Free energy of a mixed-spin Heisenberg cluster on a ring of 5

Quantum spins a, c, e of size 1/2 and b, d of size 2 have H = ΣJ S·S′ = a·b + b·c + c·d + d·e + 2 a·e. With ħ and Boltzmann's constant 1, bound F = −T ln Z at T = 2.

Bounds are rounded outwards (lower ones down, upper ones up), and the gaps between them come from the printed numbers.

There are 2³ × 5² = 200 states. With X = S(S + 1) = 3/4 and 6, the means mₙ of Hⁿ over them are m₁ = 0, m₂ = ΣJ²XX′/3 = (4×(3/4)×6 + 4×(3/4)²)/3 = 27/4 and, with no triangles, m₃ = −ΣJ³XX′/6 = −(4×(3/4)×6 + 8×(3/4)²)/6 = −15/4. Exact integer traces give the next ones as 1701/16, −1023/8, 135807/64, −255045/64.

Adding angular momenta, a·b ≥ −3/2, 2 a·e ≥ −3/2, c·(b + d) ≥ −5/2 and d·e ≥ −3/2, so H ≥ −7. Parallel spins give the ceiling 9/2.

Z/200 is the mean over the spectrum of φ(x) = exp(−(1/2)x), whose derivatives alternate in sign. A Gauss, Radau or Lobatto rule replaces the spectrum by a few weighted nodes with the same first K moments. It fixes none, one or both of those two ends as nodes, and the others are the roots of an orthogonal polynomial. By Hermite's remainder it overestimates Z if it has a node at −7, and otherwise underestimates it.
K = 2: Radau gives (27/223) φ(−7) + (196/223) φ(27/28) ≈ 4.009 + 0.543, so F ≥ −13.628.
   Radau gives (3/4) φ(−3/2) + (1/4) φ(9/2) ≈ 1.588 + 0.026, so F ≤ −11.554.
K = 3: Lobatto gives (576/9821) φ(−7) + 0.7605 φ(−35/66) + 0.1809 φ(9/2) ≈ 1.9422 + 0.9914 + 0.0191, so F ≥ −12.763.
   Gauss, from the roots of 36x² + 20x − 243, gives 0.4468 φ((−5 − 2√553)/18) + 0.5532 φ((−5 + 2√553)/18) ≈ 1.896 + 0.172, so F ≤ −12.049.
K = 4: Radau, from the roots of 5524x² − 5692x − 28839, gives 0.029991 φ(−7) + 0.5469 φ(−1.827) + 0.4231 φ(2.857) ≈ 0.9932 + 1.3634 + 0.1014, so F ≥ −12.396.
   Radau, from the roots of 12x² + 36x − 37, gives 0.2708 φ((−9 − 8√3)/6) + 0.60966 φ((−9 + 8√3)/6) + (11/92) φ(9/2) ≈ 1.819 + 0.407 + 0.013, so F ≤ −12.208.
K = 5: Lobatto, from the roots of 4784x² + 8566x − 17819, gives 0.014017 φ(−7) + 0.342651 φ(−3.02277) + 0.53893 φ(1.2322) + 0.1044 φ(9/2) ≈ 0.4642 + 1.5532 + 0.2910 + 0.0110, so F ≥ −12.280.
   Gauss, from the roots of x³ + 0.7415x² − 15.34x − 1.255, gives 0.1959 φ(−4.267) + 0.5597 φ(−0.08153) + 0.2444 φ(3.607) ≈ 1.654 + 0.583 + 0.040, so F ≤ −12.242.
K = 6: Radau, from the roots of x³ − 0.5667x² − 13.99x + 5.575, gives 0.007486 φ(−7) + 0.2518 φ(−3.665) + 0.5425 φ(0.3966) + 0.1982 φ(3.835) ≈ 0.248 + 1.574 + 0.445 + 0.029, so F ≥ −12.259.
   Radau, from the roots of x³ + 3.7928x² − 6.1842x − 10.663, gives 0.13994 φ(−4.6310) + 0.4075 φ(−1.155) + 0.3661 φ(1.993) + 0.08644 φ(9/2) ≈ 1.418 + 0.726 + 0.135 + 0.009, so F ≤ −12.251.

Twenty traces took <0.01 s. Gaps are relative to −T ln 200 − F, which is 1.66 at the last row's midpoint.
K | F ≥ | F ≤ | gap
6 | −12.2588 | −12.2518 | 0.42%
7 | −12.2544 | −12.2533 | 0.066%
8 | −12.25373 | −12.25357 | 0.0096%
9 | −12.253617 | −12.253601 | 0.00096%
10 | −12.2536075 | −12.2536057 | 0.00011%
11 | −12.25360629 | −12.25360612 | 1.0×10⁻⁵%
For the lower bound at K = 6, the bond-by-bond floor −15/2 gives −12.2598, and the floor −5.35 from a certified diagonalization gives −12.2552.

The susceptibility has χT = tr M²e^(−H/T)/Z, with M = ΣSᶻ. The same rules bound that trace, on the spectrum weighted by M², and it is divided by the opposite bound on Z. The mean of M² over all states is ΣX/3 = 19/4, that of M²H is (2/9)ΣJXX′ = 17/4, and higher powers of H give 589/16, 469/8, 38135/64, 58787/64. With K = 12:
T | F ≥ | F ≤ | χT ≥ | χT ≤
8 | −42.816 | −42.815 | 4.258 | 4.259
4 | −22.054 | −22.053 | 3.854 | 3.855
2 | −12.254 | −12.253 | 3.303 | 3.304
1 | −8.085 | −8.084 | 2.855 | 2.856
1/2 | −6.476 | −6.470 | 2.61 | 2.69